Lowest level of a decomino with repulsive, hard and free walls

· A B · ·
C D E F G
· H I J ·

In the union of these 10 unit squares, a particle has the energy ∫|∇ψ|² + ∮αψ², so that ∂ψ/∂n + αψ = 0 on the boundary. Here α = 0 (free, or Neumann) along the right of B; α = ∞ (hard, ψ = 0) along the bottom of C, the left of A and the bottom of G; and α = 0.5 on every other wall. Bound the lowest eigenvalue λ, in the continuum. Which shared edges matter most to the lower bound?

Bounds are rounded outwards (lower ones down, upper ones up). Gaps and losses come from the printed bounds.

Along a straight run of squares, the energy per unit probability is at least the lowest level of an interval with the same length and end coefficients.

direction | runs | length | α at the ends | level ≥
along x | AB | 2 | 0, ∞ | 0.616
along x | CDEFG | 5 | 0.5, 0.5 | 0.138
along x | HIJ | 3 | 0.5, 0.5 | 0.264
along y | ADH, BEI | 3 | 0.5, 0.5 | 0.264
along y | C, G | 1 | 0.5, ∞ | 3.373
along y | FJ | 2 | 0.5, 0.5 | 0.426

No square's two runs are cheaper than D's, so slicing gives λ ≥ 0.402.

From above, try a piecewise bilinear ψ with these corner values:

 ·  0 11 16  ·  ·
 0  0 15 17  6  1
 0  0 16 17  0  0
 ·  9 12 12  9  ·

Summed over A to J, ∫|∇ψ|² = (1054 + 120 + 0 + 1444 + 16 + 1266 + 136 + 748 + 124 + 820)/6 = 2864/3 and ∫ψ² = (2044 + 7890 + 0 + 2884 + 9514 + 4224 + 172 + 3412 + 7372 + 3610)/36 = 20561/18. The integral of ψ² is 2405/3 where α = 0.5. So λ ≤ 24399/20561 ≤ 1.187.

Hersch's method gives each shared edge its own number p, and adds p∫ψ² over that edge to the energy on one side and −p∫ψ² on the other, which changes nothing in total. Each square then separates into intervals with these Robin coefficients at their ends (α at walls), and λ is at least the lowest square's level. The table gives each interval's two coefficients and its ground state, with rounded constants and coordinates measured within the square, and adds up the exact levels, each rounded down.

square | x ends: ground state | y ends: ground state | level ≥
A | (∞, −0.58): sin(1.08x) | (−0.58, 0.5): cosh(0.616(1−y) + 1.1) | 1.159 − 0.380 = 0.779
B | (0.58, 0): cos(0.695(1−x)) | (−0.12, 0.5): cos(0.532y + 0.22) | 0.483 + 0.283 = 0.766
C | (0.5, −1.54): cosh(1.61x + 0.32) | (∞, 0.5): sin(1.84y) | −2.581 + 3.373 = 0.792
D | (1.54, −0.35): sin(0.680x + 0.42) | (−0.14, 0.58): cos(0.559y + 0.25) | 0.461 + 0.312 = 0.773
E | (0.35, 0.32): cos(0.796x − 0.41) | (0.02, 0.12): cos(0.369y − 0.054) | 0.634 + 0.135 = 0.769
F | (−0.32, 1.54): sin(0.715(1−x) + 0.43) | (−0.14, 0.5): cos(0.508y + 0.27) | 0.511 + 0.258 = 0.769
G | (−1.54, 0.5): cosh(1.61(1−x) + 0.32) | (∞, 0.5): sin(1.84y) | −2.581 + 3.373 = 0.792
H | (0.5, −0.19): cos(0.441x − 0.85) | (0.5, 0.14): cos(0.762y − 0.58) | 0.194 + 0.580 = 0.774
I | (0.19, 0.19): cos(0.607x − 0.30) | (0.5, −0.02): cos(0.635y − 0.67) | 0.368 + 0.403 = 0.771
J | (−0.19, 0.5): cos(0.441x + 0.41) | (0.5, 0.14): cos(0.762y − 0.58) | 0.194 + 0.580 = 0.774

Hence λ ≥ 0.766, set by B. Subdividing tightens this. Each row below uses the optimal p on its grid for the lower bound, and Rayleigh–Ritz with piecewise biquadratic functions for the upper one. Graded parts grow as 1:3:5:… from both ends.

parts per side | numbers p | functions | lower | upper | gap/upper | time
1 | 12 | 48 | 0.772 | 0.972 | 21% | 8 ms
2 equal | 64 | 178 | 0.808 | 0.943 | 14% | 20 ms
4 graded | 288 | 678 | 0.850 | 0.913 | 6.9% | 40 ms
8 graded | 1216 | 2638 | 0.874 | 0.902 | 3.1% | 0.1 s
16 graded | 4992 | 10398 | 0.885 | 0.898 | 1.4% | 0.5 s

The undivided squares give 0.7725 with optimal p. Here one edge at a time is held at p = 0, a plain Neumann cut, and the others are re-optimized.

edge | size of its best p | λ ≥ | loss
F–G | 1.55 | 0.6385 | 0.1340
C–D | 1.55 | 0.6610 | 0.1115
A–B | 0.58 | 0.7117 | 0.0608
E–F | 0.33 | 0.7355 | 0.0370
D–E | 0.35 | 0.7416 | 0.0309
A–D | 0.58 | 0.7434 | 0.0291
H–I | 0.19 | 0.7597 | 0.0128
I–J | 0.18 | 0.7607 | 0.0118
B–E | 0.12 | 0.7651 | 0.0074
D–H | 0.14 | 0.7674 | 0.0051
F–J | 0.13 | 0.7680 | 0.0045
E–I | 0.02 | 0.7724 | 0.0001